Local energies of the spin-(½, 1) XXZ chain with single-ion anisotropy

Each cell n ∈ ℤ has spins aₙ and bₙ of lengths ½ and 1 (ħ = 1), and

H = Σₙ [aˣₙbˣₙ + aʸₙbʸₙ + bˣₙaˣₙ₊₁ + bʸₙaʸₙ₊₁ + 0.5 (aᶻₙbᶻₙ + bᶻₙaᶻₙ₊₁) + 2 (bᶻₙ)²].

Bound the ground-state energy per cell, e, by Barta's inequality with Jastrow functions.

Bounds are rounded outwards (lower ones down, upper ones and ⟨H⟩ up), but values after ≈ are rounded to the nearest. Gaps come from the printed bounds.

Turning every aₙ by π about z leaves no positive off-diagonal element. The ground state is then nonnegative, so for any ψ > 0, e is an average of the local energy Hψ/ψ per cell over configurations, and at least its minimum. For spins of length s and z component m, put ψ = φ Π √binomial(2s, s + m). A step from m to m ± 1 then contributes s ∓ m in place of a square root. A pattern lists the sites in the order a₁, b₁, a₂, … and repeats. In patterns, +, 0 and − are m = 1, 0 and −1.

For φ = 1 the local energy is 2.5 on ↑+, −1 on ↑0, −0.5 on ↑−, 0.75 on ↑+↑0 and −0.75 on ↑0↑−, and a search of all patterns finds nothing lower than −1.

For φ = Πₙ u^((bᶻₙ)²), lowering aᶻₙ and raising bᶻₙ multiplies φ by u^(2bᶻₙ + 1); lowering bᶻₙ and raising aᶻₙ₊₁, by u^(−2bᶻₙ + 1) (with the values before the move).

pattern | local energy | at u = 6/7
↑+ | 2.5 | 2.5000
↑0 | −u | −0.8571
↑− | 1.5 − 2u⁻¹ | −0.8333
↑+↑0 | 1.25 − 0.5u | 0.8214
↑0↑− | 0.75 − u⁻¹ − 0.5u | −0.8452

Each piece of the local energy depends on at most two consecutive spins, so a configuration is a path through overlapping words, and the lowest is a cycle. The table shows a few, including the lowest from a search of them all, the pattern ↑0, so e ≥ −6/7 ≈ −0.8571.

For φ = Πₙ u^(2 (aᶻₙbᶻₙ + bᶻₙaᶻₙ₊₁)) v^((bᶻₙ)²), lowering aᶻₙ and raising bᶻₙ multiplies φ by u^(−2bᶻₙ₋₁ − 2bᶻₙ + 2aᶻₙ₊₁ − 1) v^(2bᶻₙ + 1); lowering bᶻₙ and raising aᶻₙ₊₁, by u^(−2aᶻₙ + 2bᶻₙ + 2bᶻₙ₊₁ − 1) v^(−2bᶻₙ + 1).

pattern | local energy | at u = 14/17, v = 8/15
↑+ | 2.5 | 2.5000
↑0 | −v | −0.5333
↑− | 1.5 − 2u⁴v⁻¹ | −0.2248
↑+↑0 | 1.25 − 0.5u⁻²v | 0.8568
↑+↓− | 2 − u⁻²v⁻¹ | −0.7647
↑0↓0 | −u⁻²v | −0.7864
↑0↓+↓0↑− | 0.75 − 0.5v − u²v⁻¹ | −0.7883

With words of four spins, the search finds no cycle below the pattern ↑0↓+↓0↑−, so e ≥ −0.7883.

A matrix-product state of bond dimension 32 gives e ≤ −0.650. Each row below optimizes one factor for every product of z components of its type and of even degree. Distances count places in the order above. The factors printed above were simplified, so a row of the same type can do better. A gap is the distance to −0.650 as a fraction of that bound's depth below the infinite-temperature energy of 4/3.

products | factors | e ≥ | gap | some lowest patterns | ⟨H⟩ in ψ | time
one site | 1 | −0.851 | 10% | ↓+, ↓0 | −0.147 | 0.01 s
pairs, distance ≤ 1 | 3 | −0.787 | 6.9% | ↑+↓−, ↑0↓0, ↑−↓+ | −0.526 | 0.03 s
pairs, distance ≤ 2 | 5 | −0.756 | 5.3% | ↑+↓−, ↑0↓0, ↑−↓+ | −0.470 | 0.04 s
pairs, distance ≤ 3 | 7 | −0.705 | 2.8% | ↑0↓0, ↑+↓−↓+, ↑0↑0↓0↓0 | −0.603 | 0.04 s
pairs, distance ≤ 4 | 9 | −0.690 | 2.0% | ↑0↓0, ↑+↑−↓−, ↑+↓−↓+ | −0.617 | 0.2 s
degree ≤ 4, distance ≤ 2 | 9 | −0.756 | 5.3% | ↑+↓−, ↑0↑−, ↑0↓0 | −0.359 | 0.07 s
degree ≤ 4, distance ≤ 3 | 19 | −0.699 | 2.5% | ↑0↓0, ↑0↑0↓0↓0, ↑+↑−↓0↑+↓−↓0 | −0.606 | 0.4 s

So local energies and that state give −0.690 ≤ e ≤ −0.650. The lower bound comes from the optimized factors of the row “pairs, distance ≤ 4”, by a separate certificate that is not printed. For comparison, locally translation-invariant density matrices on seven spins give e ≥ −0.675 (2 s), a gap of 0.025, which is 1.6 times narrower than the 0.040 of local energies. Altogether, with those density matrices, −0.675 ≤ e ≤ −0.650.